A Landau-level droplet of nine spin-polarized fermions at L = 55 with Gaussian repulsion: bounds from smaller clusters

Nine spin-polarized fermions in the plane are restricted to one Landau level, with orbitals of angular momentum 0, 1, 2, … and total angular momentum L = 55, which leaves 393 states. A pair of relative angular momentum m (odd) has the energy V_m = (9/10)^m, as for a Gaussian potential in the lowest level. Bound the least interaction energy E.

Bounds are rounded outwards (lower ones down, upper ones up), the certificate's constant down, and the first term of each S(x) up. Gaps come from the printed numbers.

The energy is Σ V_m n_m, where n_m ≥ 0 is the mean number of pairs with that m, so conditions on the n_m bound it from below. The m of the 36 pairs sum to 9/2 times the part of L that isn't in the centre of mass, so Σ m n_m ≤ 9·55/2 = 247.5, a mean m ≤ 55/8. The optimum, on the convex hull of V_m, is n₅ = 2.25 and n₇ = 33.75, with V₅ ≈ 0.5905 and V₇ ≈ 0.4783, so E ≥ 2.25·0.5905 + 33.75·0.4783 → 17.47.

The guiding-centre structure factor at wave number √x is a mean square. Averaged over directions, that says S(x) = 4.5 exp(x/2) + Σ n_m L_m(x) ≥ 0, with Laguerre's L_m. With the first term rounded up, that optimum has S(0.5) ≈ 5.78 + 2.25·(−0.446) + 33.75·(−0.518) ≈ −12.7. Imposing it at 19 points up to x = 5 gives 19.23, at n₁ ≈ 8.03, n₃ ≈ 1.70, n₅ ≈ 9.12, n₁₁ ≈ 17.07 and n₁₃ ≈ 0.0751 (rounded afterwards). The rounded certificate is V_m ≥ 0.8406 − 0.04 m + 0.184 L_m(0.4) + 0.00637 L_m(2.5) + 0.000421 L_m(5) for m = 1, 3, …, 55, so E ≥ 36·0.8406 − 0.04·247.5 − 0.184·5.5 − 0.00637·15.71 − 0.000421·54.83 ≥ 19.22. The unrounded certificate, which isn't printed, proves the stronger 19.23.

Clusters give another bound. Let e_k(M) be the least energy of k particles with angular momentum M. Any k of the nine have the same energy per pair as the whole, and a mean internal M ≤ 55(k − 1)/8, so the lower convex hull of e_k over all M ≤ 55 bounds that energy. Only M near the mean are listed, but the hull also takes in the others, bounded by diagonalization or by the hull for k − 1.
k = 3, mean M ≤ 55/4: for M = 9 to 18, e₃ ≥ 1.8906, 1.8762, 1.7532, 1.6209, 1.6209, 1.5152, 1.3897, 1.3897, 1.3093, 1.1914. The hull rests on M = 12 and 15, so E ≥ (36/3)·[(5/12)·1.6209 + (7/12)·1.3897] ≥ 17.83.
k = 4, mean M ≤ 165/8: for M = 16 to 25, e₄ ≥ 3.5895, 3.4681, 3.3299, 3.2917, 3.1792, 3.068, 2.9384, 2.9278, 2.8208, 2.7197. The hull rests on M = 18 and 22, so E ≥ (36/6)·[(11/32)·3.3299 + (21/32)·2.9384] ≥ 18.43.

From above, the best single configuration, in the orbitals 2, 3, 4, 5, 6, 7, 8, 9, 11, has n₁, n₃, …, n₁₅ ≈ 7.78, 4.90, 4.98, 4.78, 4.46, 3.62, 2.56, 1.65 and, from all its unrounded n_m, E ≤ 19.87. Diagonalization gives 6.71, 6.88, 4.85, 4.21, 3.75, 3.32, 2.43, 1.75 and E ≤ 19.72.
bound | largest matrix | E ≥ | gap/19.72 | time
pairs | 1 | 17.47 | 11% | –
pairs and S(x) | 1 | 19.23 | 2.5% | 30 ms
k = 3 | 27 | 17.83 | 9.6% | 20 ms
k = 4 | 206 | 18.43 | 6.5% | 60 ms

For L = 52 to 57, the best of these methods, rerun at each L, put E in [19.84, 20.21], [19.63, 20.01], [19.42, 19.75], [19.23, 19.72], [19.05, 19.51], [18.87, 19.27].